Chiral Rabi model with a Kerr term: bounds on ⟨σz⟩

A doublet (σz = ±1, σ₊ = σ₋† = |↑⟩⟨↓|) couples to untruncated oscillators a and b. In units of a's quantum,
H = a†a + 2b†b + 0.1a†²a² + 1.5(aσ₊ + a†σ₋) + 1.5(b†σ₊ + bσ₋).
Enclose ⟨σz⟩ in the lowest of the states that H connects to |0,1,↓⟩ (no quanta in a, one in b).

Bounds are rounded outwards (lower ones down, upper ones up), and pivots are rounded down. Widths come from the printed numbers.

aσ₊ annihilates |0,1,↓⟩, and b†σ₊ and a†σ₋ alternately generate |0,1,↓⟩, |0,2,↑⟩, |1,2,↓⟩, |1,3,↑⟩, |2,3,↓⟩, …. In this chain d(n) = ⟨n|H|n⟩ and β(n) = ⟨n−1|H|n⟩², counting sites from 0.
|j,j+1,↓⟩: d(2j) = j + 2(j+1) + 0.1j(j−1) = 0.1j² + 2.9j + 2, β(2j) = 2.25j.
|j,j+2,↑⟩: d(2j+1) = j + 2(j+2) + 0.1j(j−1) = 0.1j² + 2.9j + 4, β(2j+1) = 2.25(j+2).
Thus d = 2, 4, 5, 7, 8.2, 10.2, 11.6, 13.6, … and β = 0, 4.5, 2.25, 6.75, 4.5, 9, 6.75, 11.25, ….

The lowest state is a trial state for H + εσz, whose lowest level therefore obeys E(ε) ≤ E(0) + ε⟨σz⟩. So E(0) is needed from above, and E(±ε) from below. The state ψ = (100, −73, 32, −14, 4, −1) has Σψ² = 16566 and Σdψ² = 20000 + 21316 + 5120 + 1372 + 131.2 + 10.2 = 47949.4, and the links subtract 2(7300√4.5 + 2336√2.25 + 448√6.75 + 56√4.5 + 4√9) ≥ 40568.7, so ⟨H⟩ ≤ (47949.4 − 40568.7)/16566 ≤ 0.4456. Its own value of σz, (−10000 + 5329 − 1024 + 196 − 16 + 1)/16566 ≈ −0.333, is no bound.

For ε = 0.05, d(2j) = 0.1j² + 2.9j + 1.95 and d(2j+1) = 0.1j² + 2.9j + 4.05. For any weight q > 0, a link can lower the energy by at most qψ(n)² + (β/q)ψ(n−1)², by a completed square. So H ≥ diag R, with R(n) = d(n) − q(n) − β(n+1)/q(n+1) and q(0) = 0. The weights q(2j) = 3j and q(2j+1) = 1.5(j+2) give
R(2j) = 0.1j² + 2.9j + 1.95 − 3j − 1.5 = 0.1j² − 0.1j + 0.45,
R(2j+1) = 0.1j² + 2.9j + 4.05 − 1.5(j+2) − 0.75 = 0.1j² + 1.4j + 0.3.
Beyond site 5, R(n) ≥ R(6) = 1.05 ≥ x = 0.4283, so there the pivots of H − x, eliminated inwards by p(n) = d(n) − x − β(n+1)/p(n+1), are at least q(n). From q(6) = 9, rounding down:
p(5): 9.8217 − 6.75/9 → 9.0717
p(4): 7.7217 − 9/9.0717 → 6.7296
p(3): 6.6217 − 4.5/6.7296 → 5.953
p(2): 4.5217 − 6.75/5.953 → 3.3878
p(1): 3.6217 − 2.25/3.3878 → 2.9575
p(0): 1.5217 − 4.5/2.9575 → 0.0001
All are positive, so E(0.05) ≥ 0.4283.

For ε = −0.05, d(2j) = 0.1j² + 2.9j + 2.05 and d(2j+1) = 0.1j² + 2.9j + 3.95. The same q gives R(2j) = 0.1j² − 0.1j + 0.55 and R(2j+1) = 0.1j² + 1.4j + 0.2. Beyond site 5, R(n) ≥ R(6) = 1.15 ≥ x = 0.4613, and from q(6) = 9:
p(5): 9.6887 − 6.75/9 → 8.9387
p(4): 7.7887 − 9/8.9387 → 6.7818
p(3): 6.4887 − 4.5/6.7818 → 5.8251
p(2): 4.5887 − 6.75/5.8251 → 3.4299
p(1): 3.4887 − 2.25/3.4299 → 2.8327
p(0): 1.5887 − 4.5/2.8327 → 0.0001
So E(−0.05) ≥ 0.4613.

Hence ⟨σz⟩ ≥ (0.4283 − 0.4456)/0.05 = −0.346 and ⟨σz⟩ ≤ (0.4456 − 0.4613)/0.05 = −0.314. With more digits in the energies:
last site kept | ε | lower | upper | width/range of σz
2 | ±0.1 | −1.16 | 0.48 | 0.82
2 | ±0.01 | −8.3 | 7.7 | 8.0
2 | ±0.001 | −80 | 80 | 80
5 | ±0.1 | −0.349 | −0.310 | 0.020
5 | ±0.01 | −0.341 | −0.318 | 0.012
5 | ±0.001 | −0.43 | −0.23 | 0.10
10 | ±0.1 | −0.348 | −0.311 | 0.019
10 | ±0.01 | −0.3315 | −0.3278 | 0.0019
10 | ±0.001 | −0.32988 | −0.32950 | 1.9e-4

The curvature −E″(0) ≈ 0.36 adds about 0.36|ε| to the width at small ε, while errors in the energies are divided by |ε|. From the row with last site 10 and ε = ±0.001, −0.32988 ≤ ⟨σz⟩ ≤ −0.32950.